Quenched free energy of a disordered frustrated Ising chain

Ising spins ± sit on an infinite chain. A step adds a spin, with weight x if it equals the last one, times y if it differs from the one before that. Steps are independently of type A with y = 6, B with y = 4 or C with y = 2, with probabilities 1/2, 1/4 and 1/4, and x = 2 throughout. Bound γ = lim ⟨ln Z⟩/N = −βf per step.

Bounds are rounded outwards (lower ones down, upper ones up), and the gaps between them come from the printed numbers.

The state is the last two spins, equal or not. From the old state (row) to the new (column), the transfer matrices are A = [2 6; 12 1], B = [2 4; 8 1] and C = [2 2; 4 1].

By Jensen, averaging Z itself bounds γ from above: (1/2)A + (1/4)B + (1/4)C = [4 9; 18 2]/2 has the characteristic polynomial 2λ² − 6λ − 77 and top eigenvalue (3 + √163)/2 ≈ 7.8836, so γ ≤ 2.0648. Multiplying each type's matrix by some c > 0 only adds ⟨ln c⟩ to γ, but can improve this annealed bound (Morita). Annealing shifts the types' frequencies to 0.634, 0.228 and 0.138, and c = (3, 4, 7) counters that. It gives [34 66; 132 17]/4, with eigenvalue (51 + √35137)/8 ≈ 29.8061, and subtracting (1/2) ln 3 + (1/4) ln 4 + (1/4) ln 7 leaves γ ≤ 2.0124. Such weights on runs of 2 and 3 steps give 2.01211 and 2.01211. From below, ln Z is convex in the entries' logarithms, so each entry may be replaced by its geometric mean: [2 4.1195; 8.2391 1] has eigenvalue 7.3473, and γ ≥ 1.9943.

End the product of matrices with the column e = (3, 4), which doesn't change γ. A step M after the k steps W multiplies Z by a weighted mean of the ratios of WMe's components to We's, whatever came earlier. So the mean logarithms of the least and greatest ratio bound γ.
k = 0: Ae = (30, 40): 10; Be = (22, 28): 7 to 22/3; Ce = (14, 16): 4 to 14/3. So (1/2) ln 10 + (1/4) ln 7 + (1/4) ln 4 ≤ γ ≤ (1/2) ln 10 + (1/4) ln(22/3) + (1/4) ln(14/3), or 1.984 ≤ γ ≤ 2.035.
k = 1: AAe = (300, 400): 10; ABe = (212, 292): 106/15 to 73/10; ACe = (124, 184): 62/15 to 23/5; BAe = (220, 280): 10; BBe = (156, 204): 78/11 to 51/7; BCe = (92, 128): 46/11 to 32/7; CAe = (140, 160): 10; CBe = (100, 116): 50/7 to 29/4; CCe = (60, 72): 30/7 to 9/2. So 1.998 ≤ γ ≤ 2.028.
k = 2: AAAe = (3000, 4000): 10; AABe = (2176, 2836): 709/100 to 544/75; AACe = (1352, 1672): 209/50 to 338/75; ABAe = (2120, 2920): 10; ABBe = (1536, 2076): 519/73 to 384/53; ABCe = (952, 1232): 308/73 to 238/53; ACAe = (1240, 1840): 10; ACBe = (896, 1316): 329/46 to 224/31; ACCe = (552, 792): 99/23 to 138/31; BAAe = (2200, 2800): 10; BABe = (1592, 1988): 71/10 to 398/55; BACe = (984, 1176): 21/5 to 246/55; BBAe = (1560, 2040): 10; BBBe = (1128, 1452): 121/17 to 94/13; BBCe = (696, 864): 72/17 to 58/13; BCAe = (920, 1280): 10; BCBe = (664, 916): 229/32 to 166/23; BCCe = (408, 552): 69/16 to 102/23; CAAe = (1400, 1600): 10; CABe = (1008, 1140): 57/8 to 36/5; CACe = (616, 680): 17/4 to 22/5; CBAe = (1000, 1160): 10; CBBe = (720, 828): 207/29 to 36/5; CBCe = (440, 496): 124/29 to 22/5; CCAe = (600, 720): 10; CCBe = (432, 516): 43/6 to 36/5; CCCe = (264, 312): 13/3 to 22/5. So 2.003 ≤ γ ≤ 2.020.

Gaps are relative to the plain annealed bound's excess over the last row's midpoint, 0.0527.
k | sequences | γ ≥ | γ ≤ | gap | time
2 | 27 | 2.003 | 2.020 | 32% | <0.01 s
3 | 81 | 2.0077 | 2.0173 | 18% | <0.01 s
4 | 243 | 2.0091 | 2.0146 | 10% | <0.01 s
5 | 729 | 2.0106 | 2.0138 | 6.1% | <0.01 s
6 | 2,187 | 2.0111 | 2.0130 | 3.6% | 0.02 s
7 | 6,561 | 2.0116 | 2.0127 | 2.1% | 0.04 s
8 | 19,683 | 2.01177 | 2.01238 | 1.2% | 0.09 s
10 | 177,147 | 2.01199 | 2.01219 | 0.38% | 1 s

The periodic chain ABCA = [1736 1078; 1876 1673] grows at 2.01195 per step, below γ. Long pure stretches, with eigenvalues 10, (3 + √129)/2 and (3 + √33)/2, give 2.0129, above γ.